Sums of squares for the gap of a 6-state chain with a matrix-product ground state

On an infinite chain with the states |0⟩, |1⟩, |2⟩, |3⟩, |4⟩, |5⟩, Ω has amplitudes ⋯A(s₁)A(s₂)⋯, where
A(0) = [[0,0,0], [0,0,0], [1,0,0]]
A(1) = [[0,0,0], [2,0,0], [0,1,0]]
A(2) = [[0,0,1], [0,0,0], [0,0,0]]
A(3) = [[0,1,0], [0,0,1], [0,0,0]]
A(4) = [[1,0,0], [0,1,0], [0,0,2]]
A(5) = [[1,0,0], [0,2,0], [0,0,1]]
In H = Σhᵢ, each h projects 2 adjacent sites on the kernel of their density matrix in Ω. Bound the bulk gap Δ.

All bounds are rounded outwards (lower ones down, upper ones up). The percentage width comes from the printed bounds, as does the factor after “at least”, which is rounded down.

The entries of A(s₁)A(s₂) give the 2-site states that occur in Ω:
(1,1): |20⟩ + 2|31⟩ + |44⟩ + |45⟩ + |54⟩ + |55⟩
(1,2): |21⟩ + |34⟩ + 2|35⟩ + |43⟩ + |53⟩
(1,3): 2|24⟩ + |25⟩ + |33⟩ + |42⟩ + |52⟩
(2,1): 2|14⟩ + 2|15⟩ + |30⟩ + 2|41⟩ + 4|51⟩
(2,2): 2|13⟩ + |31⟩ + |44⟩ + 2|45⟩ + 2|54⟩ + 4|55⟩
(2,3): 2|12⟩ + 2|34⟩ + |35⟩ + |43⟩ + 2|53⟩
(3,1): |04⟩ + |05⟩ + 2|11⟩ + 2|40⟩ + |50⟩
(3,2): |03⟩ + |14⟩ + 2|15⟩ + 2|41⟩ + |51⟩
(3,3): |02⟩ + |13⟩ + 4|44⟩ + 2|45⟩ + 2|54⟩ + |55⟩
They span 9 of 36 dimensions. Products of length 2 span all 3×3 matrices and 3 sites have exactly 9 zero-energy states. So on any longer stretch those differ only by their end indices, and Ω is the infinite chain's only one. The range of h, split into the parts P that it does not mix, is the orthogonal complement, spanned by these vectors:
P₁: |00⟩; |01⟩; |10⟩; |22⟩; |23⟩; |32⟩
P₂: |45⟩ − |54⟩; |02⟩ + |13⟩ + |20⟩ − |45⟩; |02⟩ − |13⟩ + |20⟩ − |31⟩ − |44⟩ + |45⟩ + |54⟩; 2|02⟩ − |13⟩ − |45⟩ + |55⟩; 2|02⟩ + |13⟩ − |20⟩ + |31⟩ − |44⟩ + |45⟩ − |55⟩
P₃: |15⟩ − |41⟩; |03⟩ + |14⟩ − |15⟩; |03⟩ − 2|14⟩ + |51⟩; |14⟩ + 2|30⟩ − |51⟩
P₄: |04⟩ − |05⟩; |04⟩ − |50⟩; |11⟩ − |40⟩; |05⟩ − |11⟩ + |50⟩
P₅: |34⟩ − |53⟩; |12⟩ + |21⟩ − |34⟩; |21⟩ − |35⟩ + |43⟩; |21⟩ + |34⟩ − 2|43⟩
P₆: |25⟩ − |33⟩; |25⟩ − |42⟩; |25⟩ − |52⟩; |24⟩ − |33⟩ − |42⟩

The transfer map E(X) = ΣA(s)XA(s)ᵀ is [[2,1,1], [4,5,1], [1,1,5]] on X₁₁,X₂₂,X₃₃, [[3,1], [2,4]] on X₁₂,X₂₃ (likewise transposed) and 3 on X₁₃ (likewise transposed). From (x − 1)(x − 2)²(x − 3)²(x − 4)(x − 5)²(x − 7) = 0 its top eigenvalue is λ = 7, with left eigenvector L = diag(1, 1, 1) and right R = diag(1, 3, 2). The next in modulus is 5, so the correlation length is 2.97.

One site has density matrix [[1,0,0,0,0,0], [0,7,0,0,0,0], [0,0,2,0,0,0], [0,0,0,5,0,0], [0,0,0,0,12,11], [0,0,0,0,11,15]]/42. A single mode Σₓe^(ikx)(Oₓ − ⟨O⟩)Ω is orthogonal to Ω, so Δ is at most its energy f/S, where f and S are the Fourier sums over all x of ⟨O₀†HOₓ⟩ and of the connected Cₓ = ⟨O₀†Oₓ⟩. The 9 best distinct bounds from the |s⟩⟨t|, with k the best multiple of π/2 or π/3 for each O:
O | ⟨O⟩ | C₀, C₁, C₂ | f | k | S | Δ ≤
|1⟩⟨4| | 0 | 2/7, 5/147, 25/1029 | 0.326 − 0.0875 cos k | 0 | 11/21 | 0.456
|1⟩⟨5| | 0 | 5/14, 1/21, 38/1029 | 0.3486 − 0.09128 cos k | 0 | 151/210 | 0.358
|4⟩⟨0| | 0 | 1/42, 1/147, 1/343 | 0.02396 − 0.002686 cos k | 0 | 1/21 | 0.447
|4⟩⟨1| | 0 | 1/6, 5/147, 25/1029 | 0.18595 − 0.053607 cos k | 0 | 17/42 | 0.327
|4⟩⟨2| | 0 | 1/21, 2/147, 2/343 | 0.0480 − 0.00537 cos k | 0 | 2/21 | 0.448
|4⟩⟨3| | 0 | 5/42, 1/42, 5/294 | 0.1337 − 0.03898 cos k | 0 | 2/7 | 0.332
|4⟩⟨4| | 2/7 | 10/49, 2/49, 8/343 | 0.2305 − 0.06502 cos k | 0 | 58/147 | 0.420
|5⟩⟨1| | 0 | 1/6, 1/21, 38/1029 | 0.161 − 0.0225 cos k | 0 | 37/70 | 0.263
|5⟩⟨3| | 0 | 5/42, 5/147, 10/343 | 0.106 − 0.0143 cos k | 0 | 17/42 | 0.227
Optimizing a plane wave of one tensor B that replaces the A's on 1, 2 sites (45, 270 parameters, 0.2 s) gives Δ ≤ 0.0412, 0.0400 at k = 0.

Lower bounds. Let εₘ be the least nonzero level of m consecutive terms with open ends. Terms more than 1 apart commute, so their products are ≥ 0, and ‖h‖ ≤ 1. Squaring the block and adding its translates, as Knabe did, then gives Δ ≥ (mεₘ − 1)/(m − 1), which no length below makes positive. More flexibly, a semidefinite program makes Σᵢⱼhᵢhⱼ/(m − |i − j|) − γΣhᵢ/m + Y⊗1 − 1⊗Y ≥ 0 on the block, where Y acts on the excited states of m − 1 terms, within each class of strings that they connect. Over all translates Y cancels and only distant products are missing, so H² ≥ γH and Δ ≥ γ.
m | largest matrix | εₘ ≥ | unknowns in Y | γ | seconds
2 | 38 | 0.2836 | 61 | fails (≈ −0.19) | 0.1
3 | 196 | 0.1745 | 2678 | 0.0138 | 10

What mattered at m = 3. Each version of that inequality is limited by a worst block state (uncertified), whose products at distance 0, 1, … add up to about the best γ, in units of its energy. With Y = 0 it has 21, 51, 28% of its energy on successive terms, whereas Y forces equal shares.
version | % of its energy in the leading parts of h | products by distance | γ
Y = 0 | P₄: 35, P₂: 31, P₃: 18, P₁: 11, the rest: 5 | 1.000, −1.242, 0.016 | none
no products beyond distance 1 | P₂: 30, P₃: 20, P₅: 18, P₄: 17, the rest: 15 | 1.000, −1.068 | none
full | P₂: 30, P₃: 21, P₅: 18, P₄: 13, the rest: 18 | 1.0000, −1.0028, 0.0166 | 0.0138
The best trial state puts 7, 32, 30, 23, 8, <1% of its energy in P₁, P₂, P₃, P₄, P₅, P₆.

So 0.0138 ≤ Δ ≤ 0.0400, a width of 66% of the upper bound. The level ε₃ exceeds Δ by a factor of at least 4.3. A ring of 5 sites has gap 0.0416 (uncertified), but these bounds are for the infinite chain.